A lower bound from overlapping impurity models for a 10-site piece of the triangular lattice in the Hubbard model

The sites, with one orbital each, lie on a triangular grid:

 1   2   3   4   5
   6   7   8   9
        10

The 17 nearest-neighbour bonds are 1–2–3–4–5, 6–7–8–9, 1–6, 2–6, 2–7, 3–7, 3–8, 4–8, 4–9, 5–9, 7–10 and 8–10. The Hamiltonian is H = −t Σ hᵢⱼ + U Σ nᵢ↑nᵢ↓, where hᵢⱼ = Σσ (c†ᵢσ cⱼσ + h.c.) hops along a bond. Here t = 1 and U = 2, so energies are in units of t.

We bound E₀, the lowest energy of this finite lattice model with nine electrons, by writing H as small impurity models plus free electrons.

Bounds are rounded outwards (lower ones down, upper ones up). Gaps and their percentages come from the printed numbers.

The one-electron levels are −3.769, −2.414, −1.242, −0.349, 0.414, 0.767, 1, 1.594 and 2 (twice), so nine free electrons leave an open shell, with one in the orbital at 0.414. The best determinant found gives −11.197 and a Lanczos vector of spin 1/2 over 52,920 determinants gives E₀ ≤ −11.662. The difference, 0.465, serves as the correlation energy.

Let P be the spin-summed density matrix of free electrons at a temperature τ. For τ = 0.3, the best of seven tried for single sites, the chemical potential is 0.26 and the occupations, each rounded from its full value, are over 1.99 (×2), 1.99, 1.77, 0.75, 0.31, 0.16, 0.02 and 0.01 (×2). In P, site i is tied to just one other orbital, its bath fᵢ ∝ Σ Pᵢⱼcⱼ over j ≠ i. Since 2n↑n↓ = (n − 1)² + (n − 1), we take from H, for each site, the two-orbital piece (nᵢ − 1)² − vΣσ(c†ᵢσfᵢσ + h.c.) + a(nᵢ − 1) + b(Σσ f†ᵢσfᵢσ − 1), with fᵢ normalized. What remains has no interaction, and the lowest energies of all the parts add up to a lower bound, although the fᵢ overlap. A piece's lowest energy is taken over all electron numbers. Below, fᵢ is row i of 100P, rounded and without its smallest entries, for the first of the equivalent sites; v, a and b are tuned; and the slack is the piece's mean in the symmetry-averaged trial state less its bound.

sites | fᵢ ∝ | v | a | b | energy ≥ | slack
1, 5 | 57c₆ + 45c₂ − 18c₃ + 12c₉ − 10c₇ − 8c₈ − 7c₁₀ + 4c₅ | 0.37 | −0.12 | −0.29 | −0.3977 | 0.099
2, 4 | 48c₆ + 45c₁ + 45c₃ + 34c₇ − 22c₁₀ − 13c₉ − 11c₈ + 3c₄ | 0.61 | 0.03 | −0.53 | −0.8728 | 0.063
3 | 45c₂ + 45c₄ + 31c₇ + 31c₈ − 27c₁₀ − 18c₁ − 18c₅ − 18c₆ − 18c₉ | 0.54 | 0.43 | 0.46 | −0.6913 | 0.062
6, 9 | 57c₁ + 48c₂ + 35c₇ − 18c₃ − 13c₄ + 12c₅ − 11c₈ + 8c₉ + 4c₁₀ | 0.45 | 0.04 | −0.32 | −0.5518 | 0.072
7, 8 | 53c₁₀ + 36c₈ + 35c₆ + 34c₂ + 31c₃ − 11c₄ − 11c₉ − 10c₁ − 8c₅ | 0.45 | −0.02 | −0.42 | −0.5570 | 0.112
10 | 53c₇ + 53c₈ − 27c₃ − 22c₂ − 22c₄ − 7c₁ − 7c₅ + 4c₆ + 4c₉ | 0.29 | −0.11 | −0.17 | −0.2663 | 0.088

The 10 pieces add up to at least −5.7162. H's one-body matrix less theirs has eigenvalues e = −2.130, −0.416, 0.354, 0.358, 0.359, 0.364, 0.413, 0.638, 1.203 and 1.506, and the remainder is Σ e(n − 1) over those orbitals, plus (U/2)(9 − 10) = −1. With 9 electrons Σ e(n − 1) is at least −5.958, so E₀ ≥ −1 − 5.958 − 5.7162 = −12.6742. The 10 pieces' slacks add up to 0.842, which is 83% of the 1.0122 between this and the upper bound.

With P unrounded, τ sets how far the baths reach. A piece can also be a bond with its baths (orthogonalized to it and each other), any one-body terms and tuned shares of U. Each bound is found and verified in about 0.1 s for sites and 1.1 s for bonds, and gaps are shares of the correlation energy.

τ | neighbours' share of Σ Pᵢⱼ², i ≠ j | E₀ ≥ from 10 sites | gap | E₀ ≥ from 17 bonds | gap
0.1 | 83% | −12.886 | 263% | −12.236 | 123%
0.2 | 85% | −12.729 | 229% | −12.205 | 117%
0.3 | 88% | −12.651 | 213% | −12.198 | 115%
0.5 | 92% | −12.723 | 228% | −12.222 | 120%
0.7 | 95% | −12.762 | 237% | −12.227 | 122%
1 | 98% | −12.767 | 238% | −12.236 | 123%
2 | 99.8% | −12.856 | 257% | −12.304 | 138%

Without baths, the bounds and gaps are −15.077 (734%) for sites, −14.413 (592%) for bonds, −13.309 (354%) for triples and −12.699 (223%) for connected sets of four. At best, −12.198 ≤ E₀ ≤ −11.662. At other U, the best of those temperatures give:

U | best determinant | E₀ ≤ | τ | E₀ ≥ from sites | gap | τ | E₀ ≥ from bonds | gap
0.5 | −14.1325 | −14.1628 | 0.2 | −14.3904 | 751% | 0.1 | −14.2286 | 217%
1 | −13.139 | −13.260 | 0.2 | −13.713 | 374% | 0.2 | −13.455 | 161%
4 | −7.935 | −9.251 | 1 | −11.355 | 160% | 1 | −10.385 | 86%
8 | −5.205 | −6.757 | 2 | −10.016 | 210% | 2 | −8.424 | 107%